A Coulomb centre in an anisotropic trap

(a) A particle in three dimensions has H = p₁² + p₂² + p₃² − 4/r + 4z², with ħ = 1 and momenta p₁, p₂, p₃ along x, y, z. Enclose its lowest energy E₀.
(b) As in (a), with H = p₁² + p₂² + p₃² − 4/r + 4x² + 4z².

Bounds are rounded outwards (lower ones down, upper ones up). Gaps and percentages come from the rounded numbers as printed.

(a) Split the coefficient of pᵢ² as sᵢ² + tᵢ². Expanding Σ‖(sᵢ∂ᵢ + κxᵢ/r)ψ‖² ≥ 0 gives Σsᵢ²pᵢ² ≥ (κ/r)Σsᵢ(1 − xᵢ²/r²) − κ², and the last sum is at least that of the two smallest sᵢ, so κ can be set to cancel the Coulomb term. The rest of each kinetic term goes to the trap, as t²p² + w²x² ≥ tw.

All of the kinetic energy: s = (1, 1, 1) needs κ = 4/(1 + 1) = 2, so E₀ ≥ −4.

One share for all axes: s = (24/25, 24/25, 24/25) leaves t = (7/25, 7/25, 7/25), and needs κ = 4/(24/25 + 24/25) = 25/12, so E₀ ≥ −625/144 + 14/25 = −13609/3600 > −3.79.

A share for each axis: s = (1, 1, 12/13) leaves t = (0, 0, 5/13), and needs κ = 4/(12/13 + 1) = 52/25, so E₀ ≥ −2704/625 + 10/13 = −28902/8125 > −3.56.

A radial state sees the averages over the axes, (−∇² + V) with V = 4r²/3 − 4/r; call the bracket's lowest level ε. The state ψ = e^(−ar) has ⟨rⁿ⁺¹⟩/⟨rⁿ⟩ = (n + 3)/(2a), and kinetic energy a². So ⟨−∇² + V⟩ = a² + 4/a² − 4a, which has a minimum near a = 2.32, and a = 7/3 gives ε ≤ 49/9 + 36/49 − 28/3 = −1391/441 < −3.15. Hence E₀ ≤ ε ≤ −1391/441 < −3.15.

So −3.56 ≤ E₀ ≤ −3.15, a gap of 8.2% of the kinetic energy (5.01). Numerically (uncertified) E₀ ≈ −3.292. On the same scale the lower bounds −4.00, −3.79 and −3.56 miss it by 14%, 9.9% and 5.3%, and the upper by 2.8%.

(b) All of the kinetic energy: s = (1, 1, 1) needs κ = 4/(1 + 1) = 2, so E₀ ≥ −4.

One share for all axes: s = (12/13, 12/13, 12/13) leaves t = (5/13, 5/13, 5/13), and needs κ = 4/(12/13 + 12/13) = 13/6, so E₀ ≥ −169/36 + 10/13 + 10/13 = −1477/468 > −3.16.

A radial state sees the averages over the axes, (−∇² + V) with V = 8r²/3 − 4/r; call the bracket's lowest level ε. Take ψ = (1 + 5r/3)φ with φ = e^(−10r/3), so that ψ′/φ = −50r/9 − 5/3. Averaging over the normalized φ², ⟨rⁿ⁺¹⟩/⟨rⁿ⟩ = 3(n + 3)/20, so ⟨1/r⟩ = 10/3, ⟨r⟩ = 9/20, ⟨r²⟩ = 27/100, ⟨r³⟩ = 81/400 and ⟨r⁴⟩ = 729/4000. Then
  norm = ⟨25r²/9 + 10r/3 + 1⟩ = 3/4 + 3/2 + 1 = 13/4
  kinetic = ⟨2500r²/81 + 500r/27 + 25/9⟩ = 25/3 + 25/3 + 25/9 = 175/9
  potential = ⟨200r⁴/27 + 80r³/9 + 8r²/3 − 100r/9 − 40/3 − 4/r⟩ = 27/20 + 9/5 + 18/25 − 5 − 40/3 − 40/3 = −8339/300
and ε ≤ (175/9 − 8339/300)/(13/4) = −7517/2925 < −2.56. Hence E₀ ≤ ε ≤ −7517/2925 < −2.56.

So −3.16 ≤ E₀ ≤ −2.56, a gap of 10% of the kinetic energy (5.86). Numerically (uncertified) E₀ ≈ −2.649. On the same scale the lower bounds −4.00 and −3.16 miss it by 23% and 8.7%, and the upper by 1.5%.